Alignment of ³¹P₂ in 100 GW/cm²

Treat ³¹P₂ as a rigid linear rotor with B = 8.964 GHz. A nonresonant laser of 100 GW/cm², polarized linearly, acts on its polarizability anisotropy of 4.4 Å³ (B3LYP/def2-TZVPPD). The coupling is 0.3163 GHz per Å³·GW/cm². In units of B, rounded, with constants dropped and nuclear spin ignored,

H = J² − 15.5 cos²θ,

where θ is the angle between axis and field. The angular momentum J has projection M = 1 on the field. Bound the lowest energy E in this sector, and its ⟨cos²θ⟩. All claims are about this model, not about experiment.

Bounds, including derived ones and the tabulated min U and max U, are rounded outwards (lower ones down, upper ones up). Slacks come from the printed numbers.

Put c = cos θ and write the state's θ dependence as (1 − c²)^(1/2)f(c). Then H takes f to −(1 − c²)f″ + 4cf′ + (2 − 15.5c²)f. Dropping the derivatives gives E ≥ −13.50, from c = −1. The field-free state f = 1 has ⟨c⟩ = 0 and ⟨c²⟩ = 0.2, so E ≤ −1.100.

For f = exp(∫W dc) the local energy is

U = 2 − 15.5c² + 4cW − (1 − c²)(W′ + W²),

and Barta's inequalities put E between its least and greatest values on [−1, 1]. The least is concave in W, so finding a good polynomial W is a convex problem.

W = 3c gives U = −1 − 9.5c² + 9c⁴, with minima −3.507 at c = ±0.73.

W = 3.852c − 1.22c³ gives U ≈ −1.852 − 7.4179c² + 15.6968c⁴ − 10.8873c⁶ + 1.4884c⁸, with minima −2.971 at c = ±0.61 and −2.972 at c = ±1.

W = 4.438c − 2.954c³ + 1.32c⁵ gives U ≈ −2.438 − 4.14384c² + 18.63755c⁴ − 34.78214c⁶ + 28.241c⁸ − 9.54096c¹⁰ + 1.7424c¹², with minima −2.7573 at c = ±0.45 and −2.7562 at c = ±0.85.

In the table, Ritz's upper bound uses a polynomial f of one degree more than W. Degree 25 gives E ≤ −2.69162883, which is 1.59 below the field-free state's energy. Slack is the distance from min U up to that bound, relative to 1.59. The moments are those of the dual optimum, an uncertified distribution on the lowest points of U.

degree of W | min U | slack | max U | Ritz | ⟨c²⟩ | time
1 | −3.51 | 51% | −1.0 | −2.592 | 0.507 | 40 ms
3 | −2.98 | 18% | −1.85 | −2.6904 | 0.467 | 60 ms
5 | −2.758 | 4.2% | −2.28 | −2.6916247 | 0.445 | 90 ms
7 | −2.715 | 1.5% | −2.594 | −2.69162883 | 0.437 | 100 ms
9 | −2.6967 | 0.32% | −2.618 | −2.69162883 | 0.433 | 200 ms
11 | −2.6932 | 0.099% | −2.6855 | −2.69162883 | 0.431 | 200 ms

The state of degree 25 has ⟨c²⟩ = 0.431. Altogether −2.6932 ≤ E ≤ −2.69162883, or about −24.13 GHz for ³¹P₂. Ritz's bound is at least as close as Barta's in every row.

E is concave in the coupling x = 15.5 of cos²θ, with slope −⟨cos²θ⟩. Lower bounds on either side (each from its own W), with the Ritz bound at x (rounded up), therefore enclose the slope. W of degree 1 gives E ≥ 0.6 at x = 5.5 and E ≥ −9.2 at 25.5, so (0.6 + 2.6)/10 ≤ ⟨cos²θ⟩ ≤ (−2.6 + 9.2)/10, or 0.32 ≤ ⟨cos²θ⟩ ≤ 0.66. W of degree 3 gives E ≥ −1.66 at x = 12.5 and E ≥ −4.45 at 18.5, so (−1.66 + 2.69)/3 ≤ ⟨cos²θ⟩ ≤ (−2.69 + 4.45)/3, or 0.34 ≤ ⟨cos²θ⟩ ≤ 0.59. W of degree 11 gives E ≥ −2.5646 at x = 15.2 and E ≥ −2.8234 at 15.8, so (−2.5646 + 2.6916)/0.3 ≤ ⟨cos²θ⟩ ≤ (−2.6916 + 2.8234)/0.3, or 0.423 ≤ ⟨cos²θ⟩ ≤ 0.440.

Gaps and ratios use the printed bounds unless stated. Intermediate decimals and uncertified values are each rounded from full precision. The final lower bound is the table's at degree 11.